Cutting a C₂₄H₁₆ non-Kekulé diradical with five hexagons into fragments: lower bounds in the Hubbard model

The molecule is C₂₄H₁₆, with the SMILES [CH2]C1=C2C(=CC3=C4C(=CC=C3)C(C3=CC=CC=C3)=CC=C24)[CH]C=C1. Its 24 carbons, numbered in that order, have one π orbital each, and the 28 bonds are 1–2–…–11, 12–13–…–18, 19–20–21, 22–23–24, 2–24, 3–21, 4–22, 6–11, 7–21, 8–12, 12–19 and 13–18. The Hamiltonian is H = −t Σ hᵢⱼ + U Σ nᵢ↑nᵢ↓, where hᵢⱼ = Σσ (c†ᵢσ cⱼσ + h.c.) hops along a bond. Here t = 1 and U = 8, so energies are in units of t.

We bound E₀, the lowest energy of this finite lattice model with 24 π electrons, using interacting pieces of at most six atoms.

Bounds are rounded outwards (lower ones down, upper ones up). Gaps and percentages come from the printed numbers.

From above, the best determinant found, with Sᶻ = 1, gives −6.845 and a matrix-product state of bond dimension 300 gives E₀ ≤ −8.740, with a hopping energy of −16.7. For a lower bound, put xᵢ = nᵢ − 1 and qᵢ = xᵢ²/2. Since Σxᵢ = 0, the on-site terms equal 8Σqᵢ. If H is cut into pieces, E₀ is at least the sum of their lowest eigenvalues, each taken over all electron numbers N and spins S (Anderson's bound).

Start with the bonds. Each term is shared equally among those of the 28 pieces that contain it. Like pieces share a row.

piece | how many | N, S | energy ≥
−h₁₂ + 8q₁ + (8/3)q₂ | 1 | 2, 0 | −0.6667
−h₂₃ + (8/3)(q₂ + q₃) | 8 | 2, 0 | −1.0704
−h₂,₂₄ + (8/3)q₂ + 4q₂₄ | 10 | 2, 0 | −0.9368
−h₉,₁₀ + 4(q₉ + q₁₀) | 9 | 2, 0 | −0.8285

So E₀ ≥ −0.6667 − 8×1.0704 − 10×0.9368 − 9×0.8285 = −26.0544. The pieces' ground states disagree: ⟨q₂⟩ is 0.050 in {1, 2} but 0.111 in {2, 3} (the symmetry-averaged trial state has 0.049). Moving a little of a term to the piece where it contributes the higher energy raises the sum.

The next table tunes the shares, then adds a free-electron piece that spans the whole graph (its minimum is −Σ|one-electron levels|), and then lets overlapping pieces trade terms Sᵢ·Sⱼ, xᵢxⱼ and longer hops that cancel in the sum. A piece that lies inside a larger one is dropped. A linking piece is a bond that those rings miss, with its neighbours if that makes at most six.

pieces | how many | atoms in each | equal | tuned | free piece | trades | gap/hopping energy | seconds
bonds | 28 | 2 | −26.06 | −25.76 | −22.84 | −22.84 | 84% | 5.7
stars (an atom and its neighbours) | 23 | 3–4 | −14.39 | −11.28 | −11.28 | −11.07 | 14% | 13
connected triples | 41 | 3 | −16.10 | −13.57 | −13.57 | −13.50 | 29% | 22
hexagons with linking pieces | 7 | 4–6 | −11.87 | −11.00 | −11.00 | −10.87 | 13% | 31
connected sets of four | 70 | 4 | −15.64 | −10.80 | −10.80 | −10.41 | 10% | 170
bonds with all their neighbours | 27 | 4–6 | −13.63 | −10.22 | −10.22 | −9.89 | 6.9% | 120

For the bonds with all their neighbours, the three steps remove 70%, 0% and 7% of the equal shares' gap. The connected sets of four end above the hexagons with linking pieces, although the latter have up to six atoms.

Here is a whole certificate on the hexagons with linking pieces, with the shares from the column “tuned” rounded. A piece's slack is its mean in the trial state less its bound.

piece | copies | N, S | energy ≥ | slack
−h₁₂ − 0.9h₂₃ − 0.5h₂,₂₄ + 8q₁ + 8.2q₂ + 1.3q₃ − 0.1q₂₄ | 1 | 3, 1/2 or 5, 1/2 | −0.965 | 0.199
−0.1h₂₃ − 0.5h₂,₂₄ − 0.4h₃₄ − (h₄,₂₂ + h₂₂,₂₃ + h₂₃,₂₄) − 0.2q₂ + 1.1q₃ + 4q₄ + 8(q₂₂ + q₂₃) + 8.1q₂₄ | 1 | 6, 0 | −1.535 | 0.258
−0.6(h₃₄ + h₇,₂₁) − (h₃,₂₁ + h₄₅ + h₅₆) − 0.4h₆₇ + 5.6q₃ + 4q₄ + 8q₅ + 3.8q₆ + 2q₇ + 5.1q₂₁ | 1 | 6, 0 | −2.044 | 0.735
−0.6(h₆₇ + h₇₈) − (h₆,₁₁ + h₈₉ + h₉,₁₀ + h₁₀,₁₁) + 4.2q₆ + 3.6q₇ + 4.1q₈ + 8(q₉ + q₁₀ + q₁₁) | 1 | 6, 0 | −2.062 | 0.435
−0.4(h₇₈ + h₇,₂₁) − 0.3h₈,₁₂ − 0.5h₁₂,₁₉ − (h₁₉,₂₀ + h₂₀,₂₁) + 2.4q₇ + 3.2q₈ + 0.5q₁₂ + 7.2q₁₉ + 8q₂₀ + 2.9q₂₁ | 1 | 6, 0 | −1.490 | 0.349
−0.7h₈,₁₂ − h₁₂,₁₃ − 0.5(h₁₂,₁₉ + h₁₃,₁₄ + h₁₃,₁₈) + 0.7q₈ + 7.5q₁₂ + 8.5q₁₃ + 0.6(q₁₄ + q₁₈) + 0.8q₁₉ | 1 | 6, 0 | −1.140 | 0.272
−0.5(h₁₃,₁₄ + h₁₃,₁₈) − (h₁₄,₁₅ + h₁₅,₁₆ + h₁₆,₁₇ + h₁₇,₁₈) − 0.5q₁₃ + 7.4(q₁₄ + q₁₈) + 8(q₁₅ + q₁₆ + q₁₇) | 1 | 6, 0 | −1.798 | 0.045

So E₀ ≥ −0.965 − 1.535 − 2.044 − 2.062 − 1.490 − 1.140 − 1.798 = −11.034. The slacks add up to 2.293, which is this certificate's gap up to rounding, and 32% of that lies in the piece on {3, 4, 5, 6, 7, 21}. The best entry in the table of all the cuts gives −9.89 ≤ E₀ ≤ −8.740.